Ground-state bootstrap of an anharmonic well in a magnetic field

A spinless particle of unit mass and charge moves in ℝ², with ħ = 1, in a uniform field B = 0.5 across the plane. H = ½(p − A)² + V, with A = ½B(−y, x) and
  V = −0.5(x² + y²) + 0.5(x² + y²)² − 0.5x.
Bound the ground energy E₀ on both sides.

Bounds, including those on V and trial energies, are rounded outwards (lower ones down, upper ones up). Widths, growth factors and percentages come from the printed numbers, and keep two significant digits.

Expanded,
  H = 0.5p_x² + 0.5p_y² − 0.25xp_y + 0.25yp_x + 0.5x⁴ + x²y² + 0.5y⁴ − 0.46875x² − 0.46875y² − 0.5x.
Means are averaged over the symmetry y → −y with complex conjugation. The equations of motion are
  i[H, x] = p_x + 0.25y
  i[H, y] = p_y − 0.25x
  i[H, p_x] = 0.25p_y − 2x³ − 2xy² + 0.9375x + 0.5
  i[H, p_y] = −0.25p_x − 2x²y − 2y³ + 0.9375y
and stationarity gives
  O = y: ⟨p_y⟩ − 0.25⟨x⟩ = 0
  O = p_x: (4⟨p_y⟩ − 32⟨x³⟩ − 32⟨xy²⟩ + 15⟨x⟩ + 8)/16 = 0
  O = xy: ⟨xp_y⟩ + ⟨yp_x⟩ − 0.25⟨x²⟩ + 0.25⟨y²⟩ = 0
  O = xp_x: (16⟨p_x²⟩ + 4⟨xp_y⟩ + 4⟨yp_x⟩ − 32⟨x⁴⟩ − 32⟨x²y²⟩ + 15⟨x²⟩ + 8⟨x⟩)/16 = 0
  O = yp_y: (16⟨p_y²⟩ − 4⟨xp_y⟩ − 4⟨yp_x⟩ − 32⟨x²y²⟩ − 32⟨y⁴⟩ + 15⟨y²⟩)/16 = 0
No operator lowers the ground energy, so ⟨O†[H, O]⟩ ≥ 0:
  O = x − iy: −⟨xp_y⟩ + ⟨yp_x⟩ + 0.25⟨x²⟩ + 0.25⟨y²⟩ + 1 ≥ 0
  O = p_x + ip_y: (−4⟨p_x²⟩ − 4⟨p_y²⟩ + 32⟨x³p_y⟩ − 32⟨x²yp_x⟩ + 32⟨xy²p_y⟩ − 32⟨y³p_x⟩ − 15⟨xp_y⟩ + 15⟨yp_x⟩ − 8⟨p_y⟩ + 64⟨x²⟩ + 64⟨y²⟩ − 15)/16 ≥ 0
  O = p_x − ip_y: (4⟨p_x²⟩ + 4⟨p_y²⟩ − 32⟨x³p_y⟩ + 32⟨x²yp_x⟩ − 32⟨xy²p_y⟩ + 32⟨y³p_x⟩ + 15⟨xp_y⟩ − 15⟨yp_x⟩ + 8⟨p_y⟩ + 64⟨x²⟩ + 64⟨y²⟩ − 15)/16 ≥ 0
  O = p_x − ix: (−32⟨p_x²⟩ + 8⟨xp_y⟩ − 8⟨yp_x⟩ − 64⟨x⁴⟩ − 64⟨x²y²⟩ + 126⟨x²⟩ + 32⟨y²⟩ + 16⟨x⟩ + 1)/32 ≥ 0
  O = p_y − iy: (−32⟨p_y²⟩ + 8⟨xp_y⟩ − 8⟨yp_x⟩ − 64⟨x²y²⟩ − 64⟨y⁴⟩ + 32⟨x²⟩ + 126⟨y²⟩ + 1)/32 ≥ 0
Products of x and p are Weyl-ordered.

The lowest Landau level and V ≥ −0.528, which a sum of squares proves, give E₀ ≥ −0.278. With mixed moments, H equals 0.46 + v†Gv, where the positive pivots of G's Gaussian elimination show that it is a sum of squares:
  v = (p_y, ip_x, x² + y², iy, x, 1), G = [0.5, −0.119, 0, −0.508, −0.125, 0; −0.119, 0.5, 0.163, 0.125, 0.48, −0.241; 0, 0.163, 0.5, 0.001, 0, −0.495; −0.508, 0.125, 0.001, 0.52125, 0.131, −0.002; −0.125, 0.48, 0, 0.131, 0.52125, −0.087; 0, −0.241, −0.495, −0.002, −0.087, 0.528], pivots ≈ 0.50, 0.47, 0.44, 0.0051, 0.0056, 0.022
So E₀ ≥ 0.46.

By themselves, squares O†O with O above weight 2 add nothing, since their leading terms can't cancel. They count in the rows that impose both ⟨O†O⟩ ≥ 0 and ⟨O†[H, O]⟩ ≥ 0. The weights are 1 for x and y and 2 for each momentum. The table has the least and greatest ⟨H⟩ that the constraints allow, for all O up to a weight, from exactly checked semidefinite duals. The width between them is relative to E₀ − min V ≈ 1.30.

constraints | free moments | lower | upper | width | seconds
squares only | 16 | 0.48 | none | — | 0.02
both, weight 2 | 12 | 0.48 | 1.18 | 0.54 | 0.04
both, weight 3 | 26 | 0.7629 | 0.809 | 0.035 | 0.1
both, weight 4 | 42 | 0.7682101 | 0.76843 | 1.7×10⁻⁴ | 0.4
both, weight 5 | 69 | 0.76821525 | 0.76821528 | 2.3×10⁻⁸ | 2

A trial state with 46 oscillator states a mode gives E₀ ≤ 0.76821527. With constraints left out at weight 4, each bound's distance from the opposite end of the best interval, [0.76821525, 0.76821527], grows by the factor in brackets:

restriction | lower | upper
momenta appear in no product | 0.751 (×3300) | 1.17 (×1900)
no product of two momenta | 0.76809 (×24) | 0.76890 (×3.2)
no O above weight 2 mixes variables | 0.756 (×2400) | 0.807 (×180)
⟨O†[H, O]⟩ ≥ 0 only to weight 3, stationarity kept | 0.7649 (×640) | 0.809 (×190)
⟨O†O⟩ only to weight 3 | 0.76742 (×150) | 0.7760 (×36)

With ⟨H⟩ at most the trial state's energy, the constraints bound other means, beside uncertified values.

mean of | certified at weight 4 | an optimum with squares only
L = xp_y − yp_x | [0.02166, 0.02169] | 0.0080
x² + y² | [0.81681, 0.81690] | 0.99
x | [0.29194, 0.29203] | 0.18
x² − y² | [0.06974, 0.06981] | 0.0024
(x² + y²)² | [1.17223, 1.17233] | 1.03

The trial states (x + iy)ᵐ exp(−(x² + y²)/4v) have energies
  m = 0: 0.25/v − 0.9375v + 4v² ≤ 0.876 at v = 0.36
  m = 1: 0.5/v − 0.25 − 1.875v + 12v² ≤ 1.935 at v = 0.3
At B = 0, weight 4 and a trial state put the ground energy in [0.745252, 0.745259], so the diamagnetic shift is in [0.02295625, 0.02296327]. Keeping the zero-field state adds B²⟨x² + y²⟩/8 ≈ 0.02574, which is 12% above the shift's upper bound. In other fields, at weight 4:

B | E₀ | ⟨xp_y − yp_x⟩
0.25 | [0.75101, 0.75130] | [0.0106, 0.0108]
0.75 | [0.79651, 0.79669] | [0.0334, 0.0336]
1 | [0.83544, 0.83559] | [0.0465, 0.0467]